Two bosons and an impurity in a one-dimensional trap

Two identical bosons A of mass 1 and an atom B of mass 3 move on a continuous line, each in a harmonic trap with ħ = ω = 1. Pairs repel by gδ(x − x′), with g(AA) = 10 and g(AB) = 3. E is the lowest level of odd parity of the internal motion, without the centre of mass's ½.

Bounds are rounded outwards (lower ones down, upper ones up). Gaps come from the printed numbers.

In mass-scaled coordinates this is a plane oscillator, where a pair of reduced mass μ makes a δ line of strength γ = g√μ: 10√(1/2) = 7.0711 for AA and 3√(3/4) = 2.5981 for AB. Each ordering fills a wedge of angle φ, with cos²φ = (1/2) × (3/4)/1² = 3/8 (52.24°) for AAB and cos²φ = (3/4) × (3/4)/3² = 1/16 (75.52°) for ABA. Free levels are 2, 4, 4, 6, 6, 6, 8, 8, …, and hard cores on all three pairs give 1 + 180°/52.24° in AAB, so 2 ≤ E ≤ 4.446.

In the free state with (1, 0) quanta along and across AA, √π V = 7.0711 + 2 × 2.5981 × 3/8 ≈ 9.020, so first order estimates 2 + 9.020/√π = 7.089, beyond even the hard-core value.

Weinstein weakens each line by letting it act on only n Hermite modes. With G their free resolvent, each negative eigenvalue of 1/γ + G(ε) is a level lifted above ε. Take ε = 3.44 and the mode x exp(−x²/2), which leaves 1.94 for the motion across. On one line G = Γ(−0.72)/2Γ(−0.22) = 0.4139. Between lines whose directions differ by θ, √π G = Σⱼ C(2j, j) 4⁻ʲ cos²ʲ⁻¹θ (cos²θ − 2j sin²θ)/(2j + 2 − ε):
AA and AB, θ = 52.24°: √(3/8) × [−1/1.44 − (7/16)/0.56 − (153/512)/2.56 − (1215/8192)/4.56 − 0.0667/6.56 + …], so the whole series gives G = −0.5667
AB and the other AB, θ = 180° − 75.52°: −√(1/16) × [−1/1.44 − (29/32)/0.56 − (177/2048)/2.56 − 0.00679/4.56 − 0.000497/6.56 + …], so G = 0.3312.
On AA and the normalized sum of the AB modes (whose coupling to AA gains √2), 1/γ + G = [[0.1414 + 0.4139, −0.8014], [−0.8014, 0.3849 + 0.4139 + 0.3312]], with eigenvalues −0.0087 and 1.69. Of one free level under 3.44, none can stay, so E ≥ 3.44. At 3.49, [[0.620, −0.829], [−0.829, 1.214]] lifts zero of one, too few.

Rayleigh–Ritz with polynomials in each wedge's polar coordinates gives upper bounds. Gaps are relative to the shift from 2, about 1.74.
n | trial functions | lower | upper | gap | time
1 | hard cores | 3.44 | 4.45 | 58% | 80 ms
2 | 12 | 3.725 | 3.776 | 2.9% | 80 ms
4 | 40 | 3.73639 | 3.73721 | 0.047% | 0.096 s
8 | 84 | 3.737119 | 3.737208 | 0.0051% | 0.13 s
16 | 180 | 3.737195 | 3.737208 | 0.00075% | 0.25 s
32 | 288 | 3.7372055 | 3.7372074 | 0.00011% | 0.56 s
So 3.7372055 ≤ E ≤ 3.7372074. Eight modes give 2.463 without AA (whose trial ⟨V⟩ is 0.233) and 2.850 without AB (whose trial ⟨V⟩ is 0.336).

The same methods enclose the other low levels of this symmetry.
level | free | bounds (lower at n = 8) | all cores hard
second | 4 | [5.256276, 5.256283] | 1 + 360°/75.52° ≈ 5.767 in ABA
third | 4 | [5.64947, 5.64989] | 3 + 180°/52.24° ≈ 6.446 in AAB
fourth | 6 | [7.082115, 7.082119] | 3 + 360°/75.52° ≈ 7.767 in ABA
fifth | 6 | [7.253228, 7.253260] | 1 + 360°/52.24° ≈ 7.891 in AAB
sixth | 6 | [7.5775, 7.5789] | 5 + 180°/52.24° ≈ 8.446 in AAB

Scaling all couplings:
g(AA), g(AB) | lower at n = 16 | upper
1, 0.3 | 2.4280428 | 2.4280436
5, 1.5 | 3.3002309 | 3.3002410
20, 6 | 4.0624081 | 4.0624164
100, 30 | 4.3683283 | 4.3683312